Li₃⁷⁺ as an unsymmetric line: a lower bound from the local energy of a Jastrow function, built term by term from a shortlist

Two electrons move around these fixed nuclei, with positions (x, y, z) in bohr:
  1: charge 3 at (0, 0, 0.16)
  2: charge 3 at (0, 0, 1.36)
  3: charge 3 at (0, 0, −1.52)
E is the ground-state energy. In atomic units, without the constant repulsion between the nuclei, H = −∇²/2 + V, where ∇ acts on the coordinates of both electrons, u is the distance between them, and V is 1/u plus the sum over electrons and nuclei of −(charge)/(distance). Write Δ for ∇².
A variational calculation with many Gaussians gives −16.650, a little above E (computed). The task is to prove a lower bound without a basis set.

Terms that are alike share a coefficient, and are written as sums:
  Σ is over all the nuclei
  Σ_A is over nucleus 1
  Σ_B is over nucleus 2
  Σ_C is over nucleus 3
  Σ_K is over the pair (1, 2), 1.2 apart
  Σ_L is over the pair (1, 3), 1.7 apart
  Σ_M is over the pair (2, 3), 2.9 apart
  Σ_T is over the triple (1, 2, 3)
Inside a sum, a, b and d are an electron's distances from the first, second and third nucleus. So |∇a| = 1 and Δa = 2/a, and c = ∇a·∇b is the cosine of the angle between the directions to the two nuclei. Also r² = x² + y² + z². A term for one electron stands for its sum over both.
Terms for both electrons depend on u and, inside a sum, on the electrons' distances a₁ and a₂ from the nucleus, on Hylleraas's coordinates s = a₁ + a₂ and t = a₁ − a₂, and on the scalar product h of their positions measured from it. In those terms p = a₁a₂, and c is instead h/p, the cosine of the angle between the electrons. Then
  |∇s|² = 2, |∇t|² = 2, |∇u|² = 2, |∇h|² = (s² + t²)/2, ∇s·∇t = 0, ∇s·∇u = s(1 − c)/u, ∇s·∇h = sc, ∇t·∇u = t(1 + c)/u, ∇t·∇h = −tc, ∇u·∇h = −u, Δs = 2s/p, Δt = −2t/p, Δu = 4/u, Δh = 0.
They may also use v = z/√(0.2 + r²), with a subscript for the electron.

The local energy of φ = exp(−S) is
  W = Hφ/φ = V + ΔS/2 − |∇S|²/2.
For any state ψ, integration by parts gives ⟨ψ|H − W|ψ⟩ = ∫|∇ψ − ψ∇φ/φ|²/2 ≥ 0, so E ≥ inf W (Barta's inequality). Here S must be finite inside the region. It may have cusps, but no kink across a surface, which would add a delta function to W. W is concave in the coefficients of S, so optimizing them is a convex problem with one constraint for each configuration, and only a few constraints are active. Adding a multiple of f to S changes W at the rate Δf/2 − ∇S·∇f. It can raise the best bound by at most its coefficient times the sum of these rates, weighted by the active constraints' Lagrange multipliers. Limits are for ε → 0⁺. Where W diverges, the constraint is that its leading coefficient is not negative, and the rates are those of that coefficient. The rates use the printed coefficients. Multipliers and optimized values are only computed. The multipliers add up to 1, apart from those where W diverges, and negligible ones are left out. “Proved” means that W ≥ the bound was verified for all configurations by interval arithmetic on boxes, with 1/r as a coordinate far away, and with each pole bounded through its coefficient. In six dimensions that is costly, so only the last S is proved. To keep it affordable, the optimization holds the coefficient of each pole at a nucleus above 0.036, and that of 1/u above 0.15. The proved bound is rounded down, and the gaps and the final percentage come from the printed energies.

Start with S = α Σ_A(a) + β Σ_B(a) + γ Σ_C(a), a product of orbitals on all the nuclei. W's poles at the nuclei must not be negative, so α ≥ 3, β ≥ 3 and γ ≥ 3. But far away all the ∇a are parallel, so |∇S|² tends to at least 162, and the best bound is only −81. S needs each cusp only near its own nucleus.

The first new term comes from a scan of logarithms and reciprocals of sums over the nuclei, with constants sized from the charges and the variational calculation. Every candidate in turn is added, with all the coefficients roughly optimized, and one is picked by how much of the gap to the computed E it closes, with a penalty for its length. The other candidates shown are sampled afterwards, favouring those that gain, but leaving out any that beat it or nearly tie.

Round 1. About 80 candidates are tried for a term δf, including these:
  f = ln(Σ(exp(−6a))), for which, with m for the sum, ∇m = Σ((−6 exp(−6a))∇a), Δm = Σ((36 − 12/a) exp(−6a)) and Δf = Δm/m − |∇m|²/m².
  f = ln(Σ(exp(−2.5a))), for which, with m for the sum, ∇m = Σ((−2.5 exp(−2.5a))∇a), Δm = Σ((6.25 − 5/a) exp(−2.5a)) and Δf = Δm/m − |∇m|²/m².
  f = ln(Σ(1/(2 + a))), for which, with m for the sum, ∇m = Σ((−1/(2 + a)²)∇a), Δm = Σ(2/(2 + a)³ − 2/(a(2 + a)²)) and Δf = Δm/m − |∇m|²/m².
  f = ln(Σ_A(exp(−6a)) + 1.5 Σ_B(exp(−6a)) + Σ_C(exp(−6a))).
  f = ln(0.7 Σ_A(exp(−4a)) + Σ_B(exp(−4a)) + Σ_C(exp(−4a))).
With all the coefficients optimized again:
  f | best δ | bound
  ln(Σ(exp(−6a))) | −0.40 | −23.2
  ln(Σ(exp(−2.5a))) | −1.2 | −17.7
  ln(Σ(1/(2 + a))) | −21 | −20.4
  ln(Σ_A(exp(−6a)) + 1.5 Σ_B(exp(−6a)) + Σ_C(exp(−6a))) | −0.40 | −23.2
  ln(0.7 Σ_A(exp(−4a)) + Σ_B(exp(−4a)) + Σ_C(exp(−4a))) | −0.66 | −20.0
Keep ln(Σ(exp(−2.5a))), so that S = α Σ_A(a) + β Σ_B(a) + γ Σ_C(a) + δ ln(Σ(exp(−2.5a))).
Refined further, the optimum has δ ≈ −1.19, γ ≈ 0.111, β ≈ 0.208 and α ≈ 0.246, and before rounding gives inf W ≈ −17.71 (computed), which leaves a gap of 1.1 to the computed E.
At the optimum, the active constraints are:
  (1) electron 1 at (−0.38, 0, 0.61), 0.59 from nucleus 1; electron 2 at (0.53, 0, −0.16), 0.62 from nucleus 1; u ≈ 1.2: multiplier 0.68
  (2) electron 1 at (−0.57, 0, 0.46), 0.64 from nucleus 1; electron 2 at (0.57, 0, 0.46), 0.64 from nucleus 1; u ≈ 1.1: multiplier 0.32
  (3) electron 1 at (ε, 0, 0.16), on nucleus 1; electron 2 at (1.09, 0, 3.35), 2.3 from nucleus 2; u ≈ 3.4: εW → α − 2.35δ − 3 (to three digits), multiplier 1.7
  (4) electron 1 at (ε, 0, 1.36), on nucleus 2; electron 2 at (0.06, 0, −0.18), 0.35 from nucleus 1; u ≈ 1.5: εW → β − 2.38δ − 3 (to three digits), multiplier 0.5
  (5) electron 1 at (ε, 0, −1.52), on nucleus 3; electron 2 at (0.4, 0, 0.62), 0.61 from nucleus 1; u ≈ 2.2: εW → γ − 2.46δ − 3 (to three digits), multiplier 0.11

Later terms often gain nothing until others are there, so a larger search, which is not shown, first makes a shortlist. From about 230 simple terms, sized in the same way, it adds many to S, picking each to reduce the mean square of W's shortfall below a goal near the computed E. It then drops the least useful of them until eight are left, and repeats the adding and dropping twice more.
The later rounds go back to the S of round 1, and only decide in what order to add these terms, and when to stop. Each optimizes roughly with every unused one, then fully with the three that look best, and keeps the best of those. Their pairs are tried too, and the best pair is kept instead if it does clearly better and none of the three gains much alone. Only then are the pairs shown, without near-ties. A few other terms are drawn at random for comparison. They are never kept, and are left out if they nearly tie with the best of the three, or beat it.

Round 2. The shortlist has eight candidates for a term ηf, and these look best:
  f = Σ_K(1/(0.05 + ab)), Δf = Σ_K(−2a/(b(0.05 + ab)²) − 2b/(a(0.05 + ab)²) − 2c/(0.05 + ab)² + 2a²/(0.05 + ab)³ + 2b²/(0.05 + ab)³ + 4abc/(0.05 + ab)³).
  f = ln(1.5 Σ_A(exp(−1.5a)) + Σ_B(exp(−1.5a)) + Σ_C(exp(−1.5a))).
  f = Σ(u/(2 + s)), Δf = Σ(4/(u(2 + s)) − 2s(1 − c)/(u(2 + s)²) − 2su/(p(2 + s)²) + 4u/(2 + s)³).
Others, for comparison:
  f = Σ_B(1/((0.2 + a₁²)(0.2 + a₂²))).
  f = Σ_A(ln(1 + s + u)), Δf = Σ_A(4/(u(1 + s + u)) + 2s/(p(1 + s + u)) − 4/(1 + s + u)² − 2s(1 − c)/(u(1 + s + u)²)).
  f = z²/(0.2 + r²)², Δf = 2/(0.2 + r²)² − 28z²/(0.2 + r²)³ + 24r²z²/(0.2 + r²)⁴.
With all the coefficients optimized again:
  f | rates at (1), (2), (3), (4), (5) | weighted sum | best η | bound
  Σ_K(1/(0.05 + ab)) | 10, 12, −480, −480, 0 | −1000 | −0.00028 | −17.64
  ln(1.5 Σ_A(exp(−1.5a)) + Σ_B(exp(−1.5a)) + Σ_C(exp(−1.5a))) | 2.34, 3.26, −1.29, −1.19, −1.32 | −0.30 | −1.0 | −17.55
  Σ(u/(2 + s)) | −2.2, −2.4, −0.12, −0.12, −0.12 | −2.5 | −0.15 | −17.44
  Σ_B(1/((0.2 + a₁²)(0.2 + a₂²))) | 1.3, 2.2, 0, 0, 0 | 1.6 | no gain (meaning under about 1% of what is left to gain)
  Σ_A(ln(1 + s + u)) | −1.7, −2.0, 0.13, 0, 0 | −1.6 | −0.16 | −17.70
  z²/(0.2 + r²)² | 1.7, 3.9, 0, 0, 0 | 2.4 | no gain
Keep Σ(u/(2 + s)), so that S = α Σ_A(a) + β Σ_B(a) + γ Σ_C(a) + δ ln(Σ(exp(−2.5a))) + η Σ(u/(2 + s)).
Refined further, the optimum has η ≈ −0.15, δ ≈ −1.18, γ ≈ 0.135, β ≈ 0.246 and α ≈ 0.269, and before rounding gives inf W ≈ −17.44 (computed), which leaves a gap of 0.79.
At the optimum, the active constraints are:
  (1) electron 1 at (0.43, 0, −0.27), 0.61 from nucleus 1; electron 2 at (0.35, 0, 0.75), 0.69 from nucleus 1; u ≈ 1.0: multiplier 0.72
  (2) electron 1 at (0.06, 0, 1.63), 0.28 from nucleus 2; electron 2 at (0.2, 0, 0.43), 0.34 from nucleus 1; u ≈ 1.2: multiplier 0.28
  (3) electron 1 at (ε, 0, 0.16), on nucleus 1; electron 2 at (1/ε, 0, −0.1/ε), far away: εW → α − 2.35δ − 3 (to three digits), multiplier 1.1
  (4) electron 1 at (ε, 0, −1.52), on nucleus 3; electron 2 at (0.8/ε, 0, −0.5/ε), far away: εW → γ − 2.46δ − 3 (to three digits), multiplier 0.069

Round 3. The shortlist has seven candidates for a term ζf, and these look best:
  f = Σ_K(1/(0.05 + ab)).
  f = ln(1.5 Σ_A(exp(−1.5a)) + Σ_B(exp(−1.5a)) + Σ_C(exp(−1.5a))).
  f = (v₁ − v₂)²/(0.5 + u).
Others, for comparison:
  f = Σ_T(ln(a + b + d)).
  f = Σ_K(1/(0.5 + ab)), Δf = Σ_K(−2a/(b(0.5 + ab)²) − 2b/(a(0.5 + ab)²) − 2c/(0.5 + ab)² + 2a²/(0.5 + ab)³ + 2b²/(0.5 + ab)³ + 4abc/(0.5 + ab)³).
  f = ln(Σ_A(exp(−2.5a)) + Σ_B(exp(−2.5a)) + 2 Σ_C(exp(−2.5a))).
  f = Σ_B(1/((0.3 + a₁²)(0.3 + a₂²))).
With all the coefficients optimized again:
  f | rates at (1), (2), (3), (4) | weighted sum | best ζ | bound
  Σ_K(1/(0.05 + ab)) | 8.0, 37, −480, 0 | −510 | −0.000096 | −17.39
  ln(1.5 Σ_A(exp(−1.5a)) + Σ_B(exp(−1.5a)) + Σ_C(exp(−1.5a))) | 1.5, 0.12, −1.3, −1.3 | −0.41 | −0.55 | −17.32
  (v₁ − v₂)²/(0.5 + u) | −5.0, 1.4, 0, 0 | −3.2 | −0.013 | −17.40
  Σ_T(ln(a + b + d)) | −0.141, −0.971, 0.347, 0.219 | 0.023 | no gain
  Σ_K(1/(0.5 + ab)) | 2.5, 3.7, −4.8, 0 | −2.4 | −0.014 | −17.42
  ln(Σ_A(exp(−2.5a)) + Σ_B(exp(−2.5a)) + 2 Σ_C(exp(−2.5a))) | 3.8, −0.43, −2.3, −2.5 | −0.087 | no gain
  Σ_B(1/((0.3 + a₁²)(0.3 + a₂²))) | 1.3, −5.8, 0, 0 | −0.69 | no gain
Keep ln(1.5 Σ_A(exp(−1.5a)) + Σ_B(exp(−1.5a)) + Σ_C(exp(−1.5a))), so that S = α Σ_A(a) + β Σ_B(a) + γ Σ_C(a) + δ ln(Σ(exp(−2.5a))) + η Σ(u/(2 + s)) + ζ ln(1.5 Σ_A(exp(−1.5a)) + Σ_B(exp(−1.5a)) + Σ_C(exp(−1.5a))).
Refined further, the optimum has ζ ≈ −0.539, η ≈ −0.123, δ ≈ −0.935, γ ≈ 0.0716, β ≈ 0.17 and α ≈ 0.146, and before rounding gives inf W ≈ −17.32 (computed), which leaves a gap of 0.67.
At the optimum, the active constraints are:
  (1) electron 1 at (0.27, 0, 0.16), 0.27 from nucleus 1; electron 2 at (0.55, 0, 1.11), 0.60 from nucleus 2; u ≈ 0.99: multiplier 0.58
  (2) electron 1 at (0.52, 0, −0.01), 0.55 from nucleus 1; electron 2 at (−0.49, 0, 0.59), 0.65 from nucleus 1; u ≈ 1.2: multiplier 0.37
  (3) electron 1 at (0.21, 0, 1.52), 0.26 from nucleus 2; electron 2 at (0.29, 0, 0.27), 0.31 from nucleus 1; u ≈ 1.3: multiplier 0.05
  (4) electron 1 at (ε, 0, 1.36), on nucleus 2; electron 2 at (0.9/ε, 0, 0.4/ε), far away: εW → β − 2.38δ − 1.19ζ − 3 (to three digits), multiplier 0.77
  (5) electron 1 at (ε, 0, 0.16), on nucleus 1; electron 2 at (1/ε, 0, −0.1/ε), far away: εW → α − 2.35δ − 1.29ζ − 3 (to three digits), multiplier 0.5

Round 4. The shortlist has six candidates for a term κf, and these look best:
  f = Σ_K(1/(0.05 + ab)).
  f = 1/Σ(a), for which, with m for the sum, ∇m = Σ((1)∇a), Δm = Σ(2/a) and Δf = 2|∇m|²/m³ − Δm/m².
  f = ln(Σ_A(exp(−2.5a)) + Σ_B(exp(−2.5a)) + 0.5 Σ_C(exp(−2.5a))).
Others, for comparison:
  f = ln(1.5 Σ_A(exp(−4a)) + Σ_B(exp(−4a)) + Σ_C(exp(−4a))).
  f = Σ_B(t²u/(0.5 + s)²), Δf = Σ_B(4t²(2 + c)/(u(0.5 + s)²) + 4u/(0.5 + s)² − 4t²u/(p(0.5 + s)²) + 4st²(c − 1)/(u(0.5 + s)³) − 4st²u/(p(0.5 + s)³) + 12t²u/(0.5 + s)⁴).
The rates are left out, because not all their weighted sums are reliable.
With all the coefficients optimized again:
  f | best κ | bound
  Σ_K(1/(0.05 + ab)) | −0.000029 | −17.31
  1/Σ(a) | 0.77 | −17.29
  ln(Σ_A(exp(−2.5a)) + Σ_B(exp(−2.5a)) + 0.5 Σ_C(exp(−2.5a))) | −1.3 | −17.24
  ln(1.5 Σ_A(exp(−4a)) + Σ_B(exp(−4a)) + Σ_C(exp(−4a))) | no gain
  Σ_B(t²u/(0.5 + s)²) | no gain
Keep ln(Σ_A(exp(−2.5a)) + Σ_B(exp(−2.5a)) + 0.5 Σ_C(exp(−2.5a))), so that S = α Σ_A(a) + β Σ_B(a) + γ Σ_C(a) + δ ln(Σ(exp(−2.5a))) + η Σ(u/(2 + s)) + ζ ln(1.5 Σ_A(exp(−1.5a)) + Σ_B(exp(−1.5a)) + Σ_C(exp(−1.5a))) + κ ln(Σ_A(exp(−2.5a)) + Σ_B(exp(−2.5a)) + 0.5 Σ_C(exp(−2.5a))).
Refined further, the optimum has κ ≈ −1.29, ζ ≈ −0.635, η ≈ −0.117, δ ≈ 0.407, γ ≈ 0.0656, β ≈ 0.167 and α ≈ 0.112, and before rounding gives inf W ≈ −17.24 (computed), which leaves a gap of 0.59.
At the optimum, the active constraints are:
  (1) electron 1 at (0.29, 0, 0.23), 0.30 from nucleus 1; electron 2 at (0.36, 0, 1.36), 0.36 from nucleus 2; u ≈ 1.1: multiplier 0.64
  (2) electron 1 at (−0.4, 0.11, 0.63), 0.63 from nucleus 1; electron 2 at (0.44, 0, −0.35), 0.67 from nucleus 1; u ≈ 1.3: multiplier 0.36
  (3) electron 1 at (ε, 0, 0.16), on nucleus 1; electron 2 at (1/ε, 0, −0.1/ε), far away: εW → α − 2.35δ − 1.29ζ − 2.36κ − 3 (to three digits), multiplier 0.67
  (4) electron 1 at (ε, 0, 1.36), on nucleus 2; electron 2 at (0.9/ε, 0, 0.4/ε), far away: εW → β − 2.38δ − 1.19ζ − 2.38κ − 3 (to three digits), multiplier 0.29

Round 5. The shortlist has five candidates for a term νf, and these look best:
  f = Σ_K(1/(0.05 + ab)).
  f = 1/Σ(a).
  f = Σ(t²/(0.5 + u)), Δf = Σ(4/(0.5 + u) − 4t²/(p(0.5 + u)) − 4t²(2 + c)/(u(0.5 + u)²) + 4t²/(0.5 + u)³).
Others, for comparison:
  f = Σ_C(ln(1 + a)), Δf = Σ_C(2/(a(1 + a)) − 1/(1 + a)²).
  f = Σ_M(1/(0.05 + ab)), Δf = Σ_M(−2a/(b(0.05 + ab)²) − 2b/(a(0.05 + ab)²) − 2c/(0.05 + ab)² + 2a²/(0.05 + ab)³ + 2b²/(0.05 + ab)³ + 4abc/(0.05 + ab)³).
  f = Σ_C(1/(0.05 + a²)), Δf = Σ_C(8a²/(0.05 + a²)³ − 6/(0.05 + a²)²).
With all the coefficients optimized again:
  f | rates at (1), (2), (3), (4) | weighted sum | best ν | bound
  Σ_K(1/(0.05 + ab)) | 36, 8.8, −480, −480 | −430 | −0.000050 | −17.23
  1/Σ(a) | 0.13, 0.18, −0.12, −0.060 | 0.050 | 1.1 | −17.21
  Σ(t²/(0.5 + u)) | −0.75, −1.2, −2.0, −2.0 | −2.8 | no gain
  Σ_C(ln(1 + a)) | −0.351, 0.599, 0, 0 | −0.009 | no gain
  Σ_M(1/(0.05 + ab)) | 7.5, 0.34, 0, −1200 | −340 | no gain
  Σ_C(1/(0.05 + a²)) | 0.47, −0.60, 0, 0 | 0.085 | no gain
Some pairs, as νf + τg:
  f | g | best ν, τ | bound
  Σ_K(1/(0.05 + ab)) | Σ(t²/(0.5 + u)) | −0.000076, −0.0071 | −17.22
  1/Σ(a) | Σ(t²/(0.5 + u)) | 1.4, −0.017 | −17.17
  1/Σ(a) | Σ_K(1/(0.05 + ab)) | 1.1, −0.000033 | −17.20
Keep 1/Σ(a) and Σ(t²/(0.5 + u)), so that S = α Σ_A(a) + β Σ_B(a) + γ Σ_C(a) + δ ln(Σ(exp(−2.5a))) + η Σ(u/(2 + s)) + ζ ln(1.5 Σ_A(exp(−1.5a)) + Σ_B(exp(−1.5a)) + Σ_C(exp(−1.5a))) + κ ln(Σ_A(exp(−2.5a)) + Σ_B(exp(−2.5a)) + 0.5 Σ_C(exp(−2.5a))) + ν/Σ(a) + τ Σ(t²/(0.5 + u)).
Refined further, the optimum has τ ≈ −0.0162, ν ≈ 1.39, κ ≈ −1.31, ζ ≈ −0.958, η ≈ −0.098, δ ≈ 0.548, γ ≈ 0.0673, β ≈ 0.156 and α ≈ 0.149, and before rounding gives inf W ≈ −17.17 (computed), which leaves a gap of 0.52.
At the optimum, the active constraints are:
  (1) electron 1 at (−0.47, 0, 0.54), 0.60 from nucleus 1; electron 2 at (0.59, 0, −0.06), 0.63 from nucleus 1; u ≈ 1.2: multiplier 0.404
  (2) electron 1 at (0.16, 0, 0.33), 0.23 from nucleus 1; electron 2 at (0.35, 0, 1.3), 0.36 from nucleus 2; u ≈ 0.99: multiplier 0.39
  (3) electron 1 at (0.05, 0, −0.05), 0.22 from nucleus 1; electron 2 at (1.19, 0, −0.58), 1.4 from nucleus 1; u ≈ 1.3: multiplier 0.2
  (4) electron 1 at (0.14, 0, 0.33), 0.22 from nucleus 1; electron 2 at (0.12, 0, 1.17), 0.22 from nucleus 2; u ≈ 0.84: multiplier 0.006
  (5) electron 1 at (ε², 0, 1.36), on nucleus 2; electron 2 at (0.0018 + ε², 0, 1.3596), 0.0018 from nucleus 2; u ≈ 0.0018: ε²W → β − 2.38δ − 0.00046η − 1.19ζ − 2.38κ − 0.0601ν − 0.00735τ − 3 (to three digits), multiplier 0.46
  (6) electron 1 at (ε², 0, 0.16), on nucleus 1; electron 2 at (0.0016 + ε², 0, 0.1599), 0.0016 from nucleus 1; u ≈ 0.0016: ε²W → α − 2.35δ − 0.0004η − 1.29ζ − 2.36κ − 0.121ν − 0.00639τ − 3 (to three digits), multiplier 0.4

Round 6. The shortlist has three candidates for a term ξf:
  f = Σ(t²/(1 + s + u)), Δf = Σ(4/(1 + s + u) − 4t²/(p(1 + s + u)) − 4t²(2 + c)/(u(1 + s + u)²) − 2st²/(p(1 + s + u)²) + 4st²(1 − c)/(u(1 + s + u)³) + 8t²/(1 + s + u)³).
  f = Σ_K(1/(0.05 + ab)).
  f = (v₁ − v₂)²/(0.5 + u).
Others, for comparison:
  f = ln(Σ(1/(2 + a)⁴)), for which, with m for the sum, ∇m = Σ((−4/(2 + a)⁵)∇a), Δm = Σ(20/(2 + a)⁶ − 8/(a(2 + a)⁵)) and Δf = Δm/m − |∇m|²/m².
  f = Σ_L(ab/(0.5 + a + b)), Δf = Σ_L(2a/(b(0.5 + a + b)) + 2b/(a(0.5 + a + b)) + 2c/(0.5 + a + b) − 2a(2 + c)/(0.5 + a + b)² − 2b(2 + c)/(0.5 + a + b)² + 4ab(1 + c)/(0.5 + a + b)³).
With all the coefficients optimized again:
  f | rates at (1), (2), (3), (4), (5), (6) | weighted sum | best ξ | bound
  Σ(t²/(1 + s + u)) | 0.67, 0.81, −1.0, 0.94, −0.0037, −0.0032 | 0.39 | 0.084 | −17.14
  Σ_K(1/(0.05 + ab)) | 12, 30, 41, 21, −480, −480 | −390 | −0.000090 | −17.15
  (v₁ − v₂)²/(0.5 + u) | 0.11, 2.6, 5.6, 2.7, 0, 0 | 2.2 | 0.0090 | −17.16
  ln(Σ(1/(2 + a)⁴)) | 3.3, −0.80, 1.0, −4.6, −1.7, −1.6 | −0.23 | no gain
  Σ_L(ab/(0.5 + a + b)) | −1.2, 0.76, −0.35, 2.4, 0, 0.77 | 0.064 | no gain
Some pairs, as ξf + θg:
  f | g | best ξ, θ | bound
  Σ(t²/(1 + s + u)) | Σ_K(1/(0.05 + ab)) | 0.18, −0.00016 | −17.115
  Σ_K(1/(0.05 + ab)) | (v₁ − v₂)²/(0.5 + u) | −0.000086, 0.012 | −17.130
  Σ(t²/(1 + s + u)) | (v₁ − v₂)²/(0.5 + u) | 0.13, 0.020 | −17.105
Keep Σ(t²/(1 + s + u)) and (v₁ − v₂)²/(0.5 + u), so that S = α Σ_A(a) + β Σ_B(a) + γ Σ_C(a) + δ ln(Σ(exp(−2.5a))) + η Σ(u/(2 + s)) + ζ ln(1.5 Σ_A(exp(−1.5a)) + Σ_B(exp(−1.5a)) + Σ_C(exp(−1.5a))) + κ ln(Σ_A(exp(−2.5a)) + Σ_B(exp(−2.5a)) + 0.5 Σ_C(exp(−2.5a))) + ν/Σ(a) + τ Σ(t²/(0.5 + u)) + ξ Σ(t²/(1 + s + u)) + θ(v₁ − v₂)²/(0.5 + u).
Refined further, the optimum has θ ≈ 0.0203, ξ ≈ 0.133, τ ≈ −0.0831, ν ≈ 1.31, κ ≈ −1.44, ζ ≈ −0.912, η ≈ −0.162, δ ≈ 0.671, γ ≈ 0.0993, β ≈ 0.19 and α ≈ 0.18, and before rounding gives inf W ≈ −17.11 (computed), which leaves a gap of 0.46.
At the optimum, the active constraints with the largest multipliers, apart from those where W diverges, are:
  (1) electron 1 at (0, 0.28, 0.34), 0.33 from nucleus 1; electron 2 at (0.53, 0, 1.28), 0.54 from nucleus 2; u ≈ 1.1: multiplier 0.71
  (2) electron 1 at (0.03, 0, −0.24), 0.40 from nucleus 1; electron 2 at (0.5, 0, 1.17), 0.53 from nucleus 2; u ≈ 1.5: multiplier 0.13
  (3) electron 1 at (0, 0, −0.14), 0.30 from nucleus 1; electron 2 at (1.1, 0, −0.63), 1.4 from nuclei 1 and 3; u ≈ 1.2: multiplier 0.1
  (4) electron 1 at (0, 0, −0.26), 0.42 from nucleus 1; electron 2 at (0.59, 0, 0.84), 0.79 from nucleus 2; u ≈ 1.2: multiplier 0.05

Round 7. The shortlist has one candidate for a term ωf:
  f = Σ_K(1/(0.05 + ab)).
Others, for comparison:
  f = Σ_A(u²/(2 + s)²), Δf = Σ_A(12/(2 + s)² − 8s(1 − c)/(2 + s)³ − 4su²/(p(2 + s)³) + 12u²/(2 + s)⁴).
  f = Σ_B(t⁴/(0.5 + s)⁴), Δf = Σ_B(24t²/(0.5 + s)⁴ − 8t⁴/(p(0.5 + s)⁴) − 8st⁴/(p(0.5 + s)⁵) + 40t⁴/(0.5 + s)⁶).
With all the coefficients optimized again:
  f | best ω | bound
  Σ_K(1/(0.05 + ab)) | −0.000079 | −17.06
  Σ_A(u²/(2 + s)²) | 0.17 | −17.09
  Σ_B(t⁴/(0.5 + s)⁴) | no gain
Keep Σ_K(1/(0.05 + ab)), so that S = α Σ_A(a) + β Σ_B(a) + γ Σ_C(a) + δ ln(Σ(exp(−2.5a))) + η Σ(u/(2 + s)) + ζ ln(1.5 Σ_A(exp(−1.5a)) + Σ_B(exp(−1.5a)) + Σ_C(exp(−1.5a))) + κ ln(Σ_A(exp(−2.5a)) + Σ_B(exp(−2.5a)) + 0.5 Σ_C(exp(−2.5a))) + ν/Σ(a) + τ Σ(t²/(0.5 + u)) + ξ Σ(t²/(1 + s + u)) + θ(v₁ − v₂)²/(0.5 + u) + ω Σ_K(1/(0.05 + ab)).
Refined further, the optimum has ω ≈ −0.0000839, θ ≈ 0.0312, ξ ≈ 0.193, τ ≈ −0.117, ν ≈ 1.22, κ ≈ −1.44, ζ ≈ −0.89, η ≈ −0.194, δ ≈ 0.688, γ ≈ 0.121, β ≈ 0.22 and α ≈ 0.207, and before rounding gives inf W ≈ −17.07 (computed), which leaves a gap of 0.42.

With the coefficients rounded one at a time, optimizing the rest again, and with room left for the interval arithmetic,
  S = 0.2 Σ_A(a) + 0.219 Σ_B(a) + 0.12 Σ_C(a) + 0.647 ln(Σ(exp(−2.5a))) − 0.2 Σ(u/(2 + s)) − 0.9 ln(1.5 Σ_A(exp(−1.5a)) + Σ_B(exp(−1.5a)) + Σ_C(exp(−1.5a))) − 1.4 ln(Σ_A(exp(−2.5a)) + Σ_B(exp(−2.5a)) + 0.5 Σ_C(exp(−2.5a))) + 1.2/Σ(a) − 0.12 Σ(t²/(0.5 + u)) + 0.2 Σ(t²/(1 + s + u)) + 0.03(v₁ − v₂)²/(0.5 + u) − 0.00008 Σ_K(1/(0.05 + ab))
is proved to give E ≥ −17.21. Less room was tried first, but a trial run of the proof failed or looked too costly. Without the electrons' repulsion the energy would be −18.011 (computed), so the bound recovers about 59% of what the repulsion adds.